Zero-point isotope shift between ⁶⁹Ga³⁵Cl and ⁶⁹Ga³⁷Cl

The ¹Σ⁺ state of ⁶⁹Ga³⁵Cl, not rotating, is modelled in cm⁻¹ on the whole line by

H = −1.42424 d²/dx² + V, V = 24860y² + 300y³ + 3300y⁴ − 500y⁵, y = 1 − e⁻ˣ < 1.

Here x = 1.4(r − 2.211) for a bond length r in Å, and the reduced mass 23.199 u gives the kinetic coefficient K = 1.42424. V was fitted to CCSD(T)/def2-TZVPP energies from 2.01 to 2.59 Å (rms error 1 cm⁻¹ about its unrounded minimum) and made to keep a single well outside that range; the rounded numbers define H.

For ⁶⁹Ga³⁷Cl (reduced mass 24.0614 u) V is the same and K = 1.37319. With E(K) the lowest eigenvalue, bound Δ = E(1.42424) − E(1.37319), and the rms spread of r in ⁶⁹Ga³⁵Cl. All claims are about this model, not about experiment.

Bounds, including derived ones and any figure marked "at least", are rounded outwards (lower ones down, upper ones up). Percentages of Δ come from the printed bounds, and ⟨V⟩ is the printed upper bound less the kinetic energy.

Sturm's theorem gives V ≥ 24880(y + 2.4×10⁻⁵)² − 0.06, a Morse curve, so at each K used below

E(K) ≥ 1.000024√(24880K) − K/4 − 0.06.

This is 187.830 for ⁶⁹Ga³⁵Cl and 184.438 for ⁶⁹Ga³⁷Cl. The state exp(−px − be⁻ˣ) has kinetic energy Kp/2. For ⁶⁹Ga³⁵Cl, p = 131.81 and b = 132.3 give 93.864537 and ⟨V⟩ ≈ 94.091402, so E ≤ 187.955939, with energy variance 0.06825. For ⁶⁹Ga³⁷Cl, p = 134.21 and b = 134.7 give 92.147915 and ⟨V⟩ ≈ 92.412524, so E ≤ 184.560439, with energy variance 0.07037. From V ≥ 25000y² − 3, the next levels are at least 559.8 and 549.7. Temple's inequality subtracts 0.06825/371.84 and 0.07037/365.14, leaving the lower bounds 187.955754 and 184.560245.

Subtracting gives 3.26 ≤ Δ ≤ 3.52 with the Morse bound. But H is linear in K, so E(K) is concave, and the slope Δ/0.05105 lies between those of chords reaching a distance h further out on either side, to fictitious masses. Errors in E are then multiplied by 0.05105/h, while curvature costs more as h grows. With h = 0.2, the Morse formula gives E(1.62424) ≥ 200.563 and E(1.17319) ≥ 170.498, so

(200.563 − 187.955939)/0.2 ≤ Δ/0.05105 ≤ (184.560439 − 170.498)/0.2, or 3.21 ≤ Δ ≤ 3.59.

The table repeats this with three grades of bound on E, each also calculated at the fictitious masses. The last multiplies the trial state by a sextic in y (5 ms per mass), which gives [187.9558811, 187.9558812] and [184.5603744, 184.5603745] for the two real ones.

Δ from | Morse | Temple | Temple, 7 functions
subtraction | [3.26, 3.52] | [3.39531, 3.39570] | [3.3955066, 3.3955068]
h = 0.7 | [3.0, 4.1] | [3.0, 4.1] | [3.0, 4.1]
h = 0.2 | [3.21, 3.59] | [3.25, 3.57] | [3.25, 3.57]
h = 0.05 | [3.20, 3.59] | [3.33, 3.46] | [3.33, 3.46]
h = 0.01 | [2.7, 4.1] | [3.357, 3.435] | [3.358, 3.434]
h = 0.003 | [1.2, 5.6] | [3.359, 3.433] | [3.362, 3.429]

With the Morse bound, subtraction (7.7% of Δ) beats the best chords (11%, at h = 0.2). With Temple's, subtraction (0.011% of Δ) beats the best chords (2.2%, at h = 0.003). With 7 functions, subtraction (5.9×10⁻⁶% of Δ) beats the best chords (2.0%, at h = 0.003). The table's best ends give 3.3955066 ≤ Δ ≤ 3.3955068 cm⁻¹. The harmonic rule √24860·(√1.42424 − √1.37319) = 3.40306 is too high by at least 0.0075; less the Morse term 0.05105/4 it is 3.39030, too low by at least 0.0052.

The slope dE/dK is ⟨−d²/dx²⟩. Chords to K = 1.42424 ± 0.001, with 11 functions, put it between 65.898 and 65.923, so Heisenberg's inequality gives Var x ≥ 1/(4·65.923). In the other direction, the sum rule Σₙ(Eₙ − E₀)|x₀ₙ|² = 1.42424 gives Var x ≤ 1.42424/(E₁ − E₀). From V ≥ 25000y² − 3, E₂ ≥ 931, and Lehmann's method with 10 functions proves E₁ − E₀ ≥ 374.096. Dividing by the scale 1.4 Å⁻¹, the rms spread of r in ⁶⁹Ga³⁵Cl lies in [4.3986, 4.4073] pm. A grid solution has 4.4032 pm, with 0.37% of the sum rule beyond n = 1 (both uncertified). The harmonic value 4.39418 pm is too low by at least 0.0044 pm.

Gaps and ratios use the printed bounds unless stated. Intermediate decimals and uncertified values are each rounded from full precision.